Lattice gas on a chain with the infinite-range repulsion 81(2/3)ʳ, altered at short range

Each site of an infinite chain holds at most one classical particle, and every pair at distance r costs V(r) = 81(2/3)ʳ, except that V(2) = 54. Bound the least energy per site, E₀, over all configurations of density θ = 1/5, 3/11, 5/8 or 5/7.

Bounds, including those on the terms of a sum, are rounded outwards (lower ones down, upper ones up). Gaps come from the printed bounds.

Number the particles along the chain. The distance from one to its k-th successor is an integer with mean k/θ. If a potential U is convex, Jensen's inequality says that it costs least when that distance takes only the two nearest integers. Summing over k gives Hubbard's lower bound.

Here V = 54, 54, 24, 16, 32/3, 64/9, … is not convex, as its second difference is −30 at r = 2. The greatest convex U below V differs from it in U(2) = 39.

Another bound treats distances below R exactly, by a linear program over the frequencies of R-site windows. The positive tail can be dropped, or kept as a convex potential by extending it linearly inwards. For R = 3 the extension is 40 and 32 at r = 1 and 2, which leaves 14 and 22 for the windows. Hubbard's bound on the convex part is then added to theirs.

At θ = 1/5, k = 1 costs at least U(5) ≥ 10.6666 per particle. Each further step in k adds 5 to the distances, and all those terms add at least 1.6176. The sum, times θ, gives E₀ ≥ 2.4568. Particles at ⌊k/θ⌋ repeat 10000 and have just these distances, at all of which U = V, so they are a ground state, and the same series, rounded up, gives E₀ ≤ 2.4569.

At θ = 3/11, k = 1 to 3 cost at least (U(3) + 2U(4))/3 ≥ 18.66666, (2U(7) + U(8))/3 ≥ 4.21399 and U(11) ≥ 0.93644 per particle. Each further 3 in k adds 11 to the distances, and all those terms add at least 0.27857. The sum, times θ, gives E₀ ≥ 6.5715. Particles at ⌊k/θ⌋ repeat 10010001000 and have just these distances, at all of which U = V, so they are a ground state, and the same series, rounded up, gives E₀ ≤ 6.5716.

At θ = 5/8, k = 1 to 5 cost at least (2U(1) + 3U(2))/5 = 45, (4U(3) + U(4))/5 = 22.4, (U(4) + 4U(5))/5 ≥ 11.7333, (3U(6) + 2U(7))/5 ≥ 6.1629 and U(8) ≥ 3.1604 per particle. Each further 5 in k adds 8 to the distances, and all those terms add at least 3.5184. The sum, times θ, gives E₀ ≥ 57.484. The most even pattern, 11011010 repeated, has E ≤ 63.110. Repeating 1101101101101100 does better, with E ≤ 61.580. So Hubbard's bound leaves a gap of 6.7% of that energy. The table gives the lower bounds from windows, with their gaps.

R | tail dropped | tail kept
3 | 30.375 (51%) | 61.234 (0.56%)
6 | 52.541 (15%) | 61.456 (0.20%)
8 | 58.171 (5.5%) | 61.555 (0.041%)
10 | 59.883 (2.8%) | 61.555 (0.041%)

So 61.555 ≤ E₀ ≤ 61.580.

At θ = 5/7, k = 1 to 5 cost at least (3U(1) + 2U(2))/5 = 48, (U(2) + 4U(3))/5 = 27, (4U(4) + U(5))/5 ≥ 14.9333, (2U(5) + 3U(6))/5 ≥ 8.5333 and U(7) ≥ 4.7407 per particle. Each further 5 in k adds 7 to the distances, and all those terms add at least 6.3041. The sum, times θ, gives E₀ ≥ 78.222. The most even pattern, 1110110 repeated, has E ≤ 84.652. No period of up to 18 sites does better. So Hubbard's bound leaves a gap of 7.6%.

R | tail dropped | tail kept
3 | 46.285 (45%) | 84.651 (0.0012%)
6 | 73.714 (13%) | 84.651 (0.0012%)
8 | 79.809 (5.7%) | 84.651 (0.0012%)
10 | 82.405 (2.7%) | 84.651 (0.0012%)

So 84.651 ≤ E₀ ≤ 84.652, which meet to within rounding.

The linear programs took 0.4 s.